Exactly solvable pieces for the mixed-spin (1/2, 5/2) Heisenberg model on a bond-depleted square lattice, J = (1/2, 1, 3/4, 1/4)

Spins 1/2 (A and C sites) and 5/2 (B sites) sit on an infinite square lattice with 1/5 of its bonds removed. Its 2D cell has five sites (A, B1, B2, C1, C2), and B1(−1,0) is B1 shifted by (−1,0) cells. Each cell's eight bonds form four symmetry classes:
class 1, J₁ = 1/2: A–B1, A–B2 (making three-site paths)
class 2, J₂ = 1: A–B1(−1,0), A–B2(−1,0) (making three-site paths)
class 3, J₃ = 3/4: B1–C1, B2–C2(0,−1) (making dimers)
class 4, J₄ = 1/4: C1–C2, C1–C2(−1,0) (making chains)
H = Σ J Sᵢ·Sⱼ counts each bond once, with ħ = 1. Bound the ground-state energy per site, e.

Decimal bounds are rounded outwards (lower ones down, upper ones up). Gaps and percentages come from the printed numbers.

Let cₖ be the mean of ⟨S·S⟩ over class k. The classes have 2/5, 2/5, 2/5 and 2/5 bonds per site, so e = (1/5)c₁ + (2/5)c₂ + (3/10)c₃ + (1/10)c₄. An operator inequality on a small piece, averaged over its symmetry copies, constrains c₁, c₂, c₃ and c₄ in any state. Minimizing e under such constraints gives a lower bound. A piece's sites are numbered as listed, and a sum of spins shares its letter with its quantum number.

Single bonds allow −7/4 ≤ c₁, c₂, c₃ ≤ 5/4 for spins 1/2 and 5/2 and −3/4 ≤ c₄ ≤ 1/4 for spins 1/2 and 1/2, so e ≥ −33/20, with the optimum c = (−7/4, −7/4, −7/4, −3/4).

Stars.
(a) On the two-arm star {C1, C2, B1}, K = S₂+S₃ and T = S₁+K give S₁·K = (1/2)T(T+1) − (1/2)K(K+1) − 3/8, with minimum −2 at (K, T) = (3, 5/2) (next −3/2 at (2, 3/2), then 1 at (2, 5/2)). Its bonds 1–3 (class 3) and 1–2 (class 4) give c₃ + c₄ ≥ −2, which the last optimum's −5/2 violates.
(b) On the three-arm star {A, B1, B1(−1,0), B2(−1,0)}, K = S₂+S₃+S₄ and T = S₁+K give S₁·K = (1/2)T(T+1) − (1/2)K(K+1) − 3/8, with minimum −17/4 at (K, T) = (15/2, 7) (next −15/4 at (13/2, 6), then −13/4 at (11/2, 5)). Its bonds 1–2 (class 1) and 1–3, 1–4 (class 2) give c₁ + 2c₂ ≥ −17/4, which the last optimum's −21/4 violates.
By c₃ ≥ −7/4, (a) and (b), e = (1/5)c₃ + (1/10)(c₃ + c₄) + (1/5)(c₁ + 2c₂) ≥ −7/20 − 1/5 − 17/20 = −7/5, now at c = (−5/4, −3/2, −7/4, −1/4).

Complete multipartite pieces.
(c) On the square {A, A(1,0), B1, B2} (opposite corners first), K = S₁+S₂, L = S₃+S₄ and T = K+L give K·L = (1/2)T(T+1) − (1/2)L(L+1) − (1/2)K(K+1), with minimum −6 at (K, L, T) = (1, 5, 4) (next −5 at (1, 4, 3)). Its bonds 1–3, 1–4 (class 1) and 2–3, 2–4 (class 2) give 2c₁ + 2c₂ ≥ −6, which the last optimum's −11/2 satisfies.
They gain nothing, as c = (−5/4, −3/2, −7/4, −1/4) still satisfies the one inequality kept for these pieces.

Trial states give upper bounds.
Put B1, B2 and C2 down and A and C1 up, reversing with each step along the second axis. Then 2 of 2, 2 of 2, 2 of 2 and 2 of 2 bonds are antiparallel, so c = (−5/4, −5/4, −5/4, −1/4) and e ≤ −23/20 = −1.15.
On each antiparallel bond of class 2 or 3, with i up and j down, now apply exp(−2iθ SˣᵢSʸⱼ), and write s = sin θ, u = cos θ. These gates commute, and a partner of spin S shortens a site's mean spin by u^(2S). Summing 2S over a site's partners gives m = 10 (A), 2 (B1, B2) and 5 (C1, C2). With g = uᵐ⁻¹, a gated bond's ⟨S·S⟩ is multiplied by gᵢgⱼ + s(gᵢ + gⱼ), and any other's by u^(2S) for each partner that its ends don't share:
  c₁ = −(5/4)u¹²
  c₂ = −(5/4)u¹⁰ − (5/4)su − (5/4)su⁹
  c₃ = −(5/4)u⁵ − (5/4)su − (5/4)su⁴
  c₄ = −(1/4)u¹⁰
At s = 0.16, c ≈ (−1.0699, −1.4734, −1.5588, −0.2196) and e ≤ −1.2929.

Each row keeps the pieces above it, except in the last column. Gaps run from the exact fractions above to the −1.2929 of the gated state, relative to its magnitude.
pieces added | inequalities kept for these pieces (the strongest for each left side) | e ≥ | gap | e ≥ from these and single bonds
single bonds | 8 | −1.6500 | 28% | −1.6500
stars | 11 | −1.4000 | 8.3% | −1.4000
complete multipartite pieces | 1 | −1.4000 | 8.3% | −1.5500
The last column also rests on:
  for complete multipartite pieces, e = (1/5)c₂ + (3/10)c₃ + (1/10)c₄ + (1/10)(2c₁ + 2c₂) ≥ −7/20 − 21/40 − 3/40 − 3/5 = −31/20
Of the inequalities kept in all rows together, nine aren't printed above, as no bound in the table needs them.

So −1.4000 ≤ e ≤ −1.2929. The gated state leaves slack 0.1912 in c₃ ≥ −7/4, 0.2216 in (a) and 0.2333 in (b). Multiplied by 1/5, 1/10 and 1/5, that is 35.7%, 20.7% and 43.6% of the gap of 0.1071. With e ≤ −1.2929, the inequalities above force c₁ ≤ −0.214; c₂ ≤ −0.982; c₃ ≤ −1.226.

Varying J₃ alone also uses:
  2c₄ ≥ −1, from equal weights on the two-arm star {C1, C2, C2(−1,0)}
  c₃ + 2c₄ ≥ −9/4, from equal weights on the three-arm star {C1, C2, C2(−1,0), B1}
The bound is then a broken line:
J₃ | optimal c | e ≥
0 to 1/8 | (−5/4, −3/2, −5/4, −1/2) | −9/10 − (1/2)J₃
1/8 to 2 | (−5/4, −3/2, −7/4, −1/4) | −7/8 − (7/10)J₃